Resonant atoms and molecules on the body-centred cubic lattice at filling 1

Each site of the infinite body-centred cubic lattice holds any number of atoms a and molecules b, with n = n_a + 2n_b. A site has 8 neighbours.
H = −Σ_⟨ij⟩ K_ij + Σ u_i, with K_ij = a_i†a_j + ½b_i†b_j + h.c. and u = 6n(n − 1) + 12n_b − (3/2)(b†a² + h.c.).
Bound e, the lowest energy per site at mean density ⟨n⟩ = 1.

Bounds and percentage ranges are rounded outwards (lower ends down, upper ends up), and the tail's coefficients down. Gaps and other percentages come from the printed numbers.

Anderson's bound writes H as a sum of overlapping cluster Hamiltonians h, each at least its lowest level. Single bonds need no chemical potential here. Each h conserves N = Σ n, so small N can be diagonalized (levels at or near the minimum are rounded down, to certified floors). For the tail of large N, h is bounded by a sum of one-site floors, since ±K_ij ≤ n_i + n_j, and b†a² + h.c. ≤ 4n_b + ¼n_a(n_a − 1) gives u ≥ −(45/8)n + (45/8)n².
A bond has h = −K₁₂ + (1/8)(u₁ + u₂). On |b, 0⟩, |a, a⟩, |a², 0⟩ (symmetrized) it is [5/2, 0, −(3/16)√2; 0, 0, −2; −(3/16)√2, −2, 3/2]. For N = 0…3 the lowest levels are 0, −1, −1.3919, −1.065. For whole n the floor is 0.70312n² − 1.7032n ≥ 0.6n − 1.79392 on each end, so h ≥ 0.6N − 3.58784, which is at least −1.1879 from N = 4 on. So e ≥ 4 × (−1.3919) ≥ −5.568.

For the star of bonds around a site, let h be 0.55u − 0.51n at the centre, plus the mean of 0.45u + 0.36n − 4K over its 8 neighbours. For N = 0…12 the lowest levels are 0, −1.674, −2.482, −3.082, −3.547, −3.904, −4.168, −4.342, −4.43, −4.4313, −4.345, −4.172, −3.91, and none is below −3.564 from there to N = 19. For whole n the floor is 3.09375n² − 7.60375n ≥ 0.82n − 5.33 on the centre and 0.3164n² − 0.77141n ≥ 0.82n − 1.92663 on each of 8 tips, so h ≥ 0.82N − 20.744, which is at least −4.344 from N = 20 on. The stars add up to H with u replaced by u − 0.15n, so e ≥ 0.15 − 4.4313 ≥ −4.282.

Trial states bound e from above. The best Gutzwiller product of one-site states that was found has probabilities P(0), P(1), … ≈ 0.229, 0.561, 0.191, 0.018, 0.001, <0.001, … with |⟨a⟩| = 0.93 and |⟨b⟩| = 0.03. From its unrounded amplitudes, on-site energy 2.933 and hopping −6.904 give e ≤ −3.971. Products of clusters of 2 sites, holding 1/8 of the bonds, give −3.979. Those of 3 sites, holding 1/6 of the bonds, give −3.982.

In the table, a cluster's bonds first have equal weights within a class, each with its share of its ends. Then each u, n and bond gets its own weight. The chemical potential is optimized for every entry. Sectors up to the listed N are certified one by one, on symmetric states, which hold the lowest level by Perron–Frobenius. Gaps from the reweighted bounds to −3.982 are relative to T = 6.91, the size of the hopping energy in the cluster product.
clusters | sites | N ≤ | states in the largest sector | e ≥ (equal) | e ≥ (reweighted) | gap | seconds
bonds | 2 | 18 | 195 | −5.568 | −5.568 | 23% | 0.4
pairs of adjacent bonds | 3 | 7 | 101 | −5.007 | −4.974 | 14% | 0.3
4-rings | 4, 4 | 8 | 173 | −4.752 | −4.752 | 11% | 0.4
stars | 9 | 21 | 154334 | −4.287 | −4.282 | 4.3% | 120

Once averaged over the lattice's symmetries, a state has the same ⟨n⟩, ⟨u⟩ and ⟨K⟩ throughout each class, and reweighting exploits that. The optimum of the equally weighted stars has these uncertified averages:
part | averages | its best share of the class's u or K
α: 1 site of degree 8 | ⟨n⟩ = 1.00, ⟨u⟩ = 2.85 | 0.55
β: 8 sites of degree 1 | ⟨n⟩ = 1.00, ⟨u⟩ = 2.62 | 0.45
8 bonds α–β | ⟨K⟩ = 1.76 | 1.00
After reweighting, ⟨u⟩ = 2.74 on sites and ⟨K⟩ = 1.76 on bonds. Leaving the weights of n or of u unoptimized gives −4.283 or −4.287. With all weights free, also making equivalent sites agree on every P(n) up to n = 4 adds nothing visible. At the reweighted optimum (−4.282) the 9-site cluster has N = 9, and P(n) ≈ 0.218, 0.579, 0.188, 0.015, <0.001, … on a site of degree 8, against 0.229, 0.562, 0.191, 0.018, <0.001, … in the cluster product. Thus −4.282 ≤ e ≤ −3.982, and the Gutzwiller bound is too high by 0.15% to 4.6% of T.

With the hopping scaled by s, using reweighted 4-rings:
s | e ≥ | Gutzwiller e ≤
1/4 | −0.358 | 0.000
1/2 | −1.456 | −0.834
3/4 | −3.011 | −2.303
5/4 | −6.578 | −5.736
3/2 | −8.451 | −7.558
2 | −12.274 | −11.302
As e is concave in s, the true hopping energy at s = 1 is at least (−12.274 + 3.982)/1 = −8.292 and at most (−3.982 + 1.456)/0.5 = −5.052.